Free energy of a lattice gas with plaquette interactions

Each site of the infinite square lattice is empty (0) or occupied (1). Every 2×2 block has Boltzmann weight 1 with no particle or one particle; 2 with just an adjacent pair, just a diagonal pair or four particles; and is otherwise forbidden. Bound κ = lim Z^(1/N), where Z sums these weights on a rectangle of N sites with free boundaries. The free energy per site is −kT ln κ.

Bounds are rounded outwards (lower ones down, upper ones up), and the gaps between them come from the printed numbers.

Let λₙ and μₙ be the growth factors of Z per row on an open strip and on a cylinder, with rows of n sites. Building Z column by column instead uses a matrix S that is symmetric, because the weights are mirror symmetric. Rayleigh's principle for S, with half of a strip as trial vector, gives κ^(n−m) ≥ λₙ/λₘ for odd m < n, and tr Sⁿ gives κⁿ ≤ μₙ for even n (Calkin–Wilf).

Each growth factor is the top eigenvalue of a transfer matrix T. Rows equivalent under spatial symmetry form one class, as do those joined by a slash, which continue alike. Entry (i, j) sums the weights of all rows of class j that can follow one of class i. Rows that are forbidden, or that nothing can follow, are left out.

Strip of 1, on 0, 1: T = [1 1; 1 1], so λ₁ = 2.
Strip of 2, on 00, 01, 11: T = [1 2 2; 1 4 0; 2 0 2] has the characteristic factor x² − 4x − 4, so λ₂ = 2 + 2√2 ≈ 4.8284.
Cylinder of 2, joined both ways round, on 00, 01, 11: T = [1 2 4; 1 8 0; 4 0 4] has the characteristic factor x³ − 13x² + 26x + 104, so μ₂ ≈ 8.5057.
Strip of 3, on 000, 001, 010/101, 011, 111: T = [1 2 2 4 4; 1 3 4 4 0; 1 4 8 0 0; 2 4 0 4 0; 4 0 0 0 4] maps (35, 41, 52, 30, 18) to (413, 486, 615, 354, 212), so 212/18 ≤ λ₃ ≤ 486/41. Numerically, λ₃ ≈ 11.826.
Cylinder of 3, on 000, 001, 011, 111: T = [1 3 6 8; 1 8 8 0; 2 8 8 0; 8 0 0 8] maps (33, 34, 36, 28) to (575, 593, 626, 488), so 626/36 ≤ μ₃ ≤ 593/34. Numerically, μ₃ ≈ 17.416.
Strip of 4, on 0000, 0001, 0010, 0011, 0101, 0110, 0111, 1001, 1011, 1111: T = [1 2 2 4 2 2 8 1 4 8; 1 3 3 2 4 4 8 2 4 0; 1 3 6 4 8 0 0 2 8 0; 2 2 4 12 0 0 0 0 4 0; 1 4 8 0 16 0 0 4 0 0; 2 8 0 0 0 8 0 8 0 0; 4 8 0 0 0 0 8 0 0 0; 1 4 4 0 8 8 0 4 0 0; 2 4 8 4 0 0 0 0 8 0; 8 0 0 0 0 0 0 0 0 8] maps (31, 36, 44, 26, 54, 33, 20, 42, 32, 12) to (895, 1043, 1279, 750, 1559, 950, 572, 1215, 918, 344), so 572/20 ≤ λ₄ ≤ 1279/44. Numerically, λ₄ ≈ 28.890.
Cylinder of 4, on 0000, 0001, 0011, 0101, 0111, 1111: T = [1 4 8 2 16 16; 1 9 8 8 16 0; 2 8 24 0 0 0; 1 16 0 32 0 0; 4 16 0 0 16 0; 16 0 0 0 0 16] maps (16, 20, 11, 37, 15, 10) to (658, 820, 456, 1520, 624, 416), so 820/20 ≤ μ₄ ≤ 416/10. Numerically, μ₄ ≈ 41.179.
Cylinder of 6, on 000000, 000001, 000011, 000101, 000111, 001001, 001011, 001111, 010101, 010111, 011011, 011111, 111111: T = [1 6 12 6 24 3 24 48 2 24 12 96 64; 1 11 12 17 20 8 48 32 8 48 16 64 0; 2 12 28 8 32 8 48 64 0 0 16 0 0; 1 17 8 44 16 20 64 0 32 64 0 0 0; 4 20 32 16 80 0 0 0 0 16 0 0 0; 1 16 16 40 0 24 64 0 32 0 64 0 0; 2 24 24 32 0 16 112 0 0 0 0 0 0; 8 32 64 0 0 0 0 32 0 0 0 0 0; 1 24 0 96 0 48 0 0 128 0 0 0 0; 4 48 0 64 16 0 0 0 0 64 0 0 0; 4 32 32 0 0 64 0 0 0 0 64 0 0; 16 64 0 0 0 0 0 0 0 0 0 64 0; 64 0 0 0 0 0 0 0 0 0 0 0 64] maps (21, 26, 18, 34, 14, 34, 24, 11, 56, 23, 22, 12, 8) to (4731, 5829, 4058, 7807, 3212, 7637, 5418, 2504, 12709, 5204, 5076, 2768, 1856), so 5829/26 ≤ μ₆ ≤ 1856/8. Numerically, μ₆ ≈ 226.90.

Each eigenvalue lies between a Rayleigh quotient and the largest ratio (Tv)ᵢ/vᵢ of a positive vector (Collatz–Wielandt), and what follows uses those enclosures unrounded, or the exact values. The table skips some odd n, takes the best m, and gives the least gap so far in ln κ over the estimated entropy, Δ ≈ 0.41 per site.
n | m | κ ≥ | κ ≤ | gap/Δ | time
2 | 1 | 2.4142 | 2.9165 | 46% | <0.01 s
3 | 1 | 2.4317 | – | 44% | <0.01 s
4 | 3 | 2.4428 | 2.5332 | 8.9% | <0.01 s
5 | 3 | 2.4470 | – | 8.4% | <0.01 s
6 | 5 | 2.4508 | 2.4697 | 1.9% | <0.01 s
8 | 7 | 2.4531 | 2.4576 | 0.45% | <0.01 s
10 | 9 | 2.4538 | 2.4551 | 0.13% | 0.02 s
12 | 11 | 2.45411 | 2.45443 | 0.032% | 0.05 s
14 | 13 | 2.454181 | 2.454272 | 0.0090% | 0.2 s
16 | 15 | 2.454204 | 2.454232 | 0.0028% | 0.9 s

Altogether 0.897802 ≤ ln κ ≤ 0.897814. With all weights raised to the powers 1 ∓ 0.01, μ₁₆ gives κ ≤ 2.442377 and κ ≤ 2.466192. As ln κ is convex in that power, chords to κ ≥ 2.454204 bound its slope, the mean log weight per site: 0.4830 ≤ ⟨ln w⟩ ≤ 0.4873. So the entropy has 0.4105 ≤ ln κ − ⟨ln w⟩ ≤ 0.4149.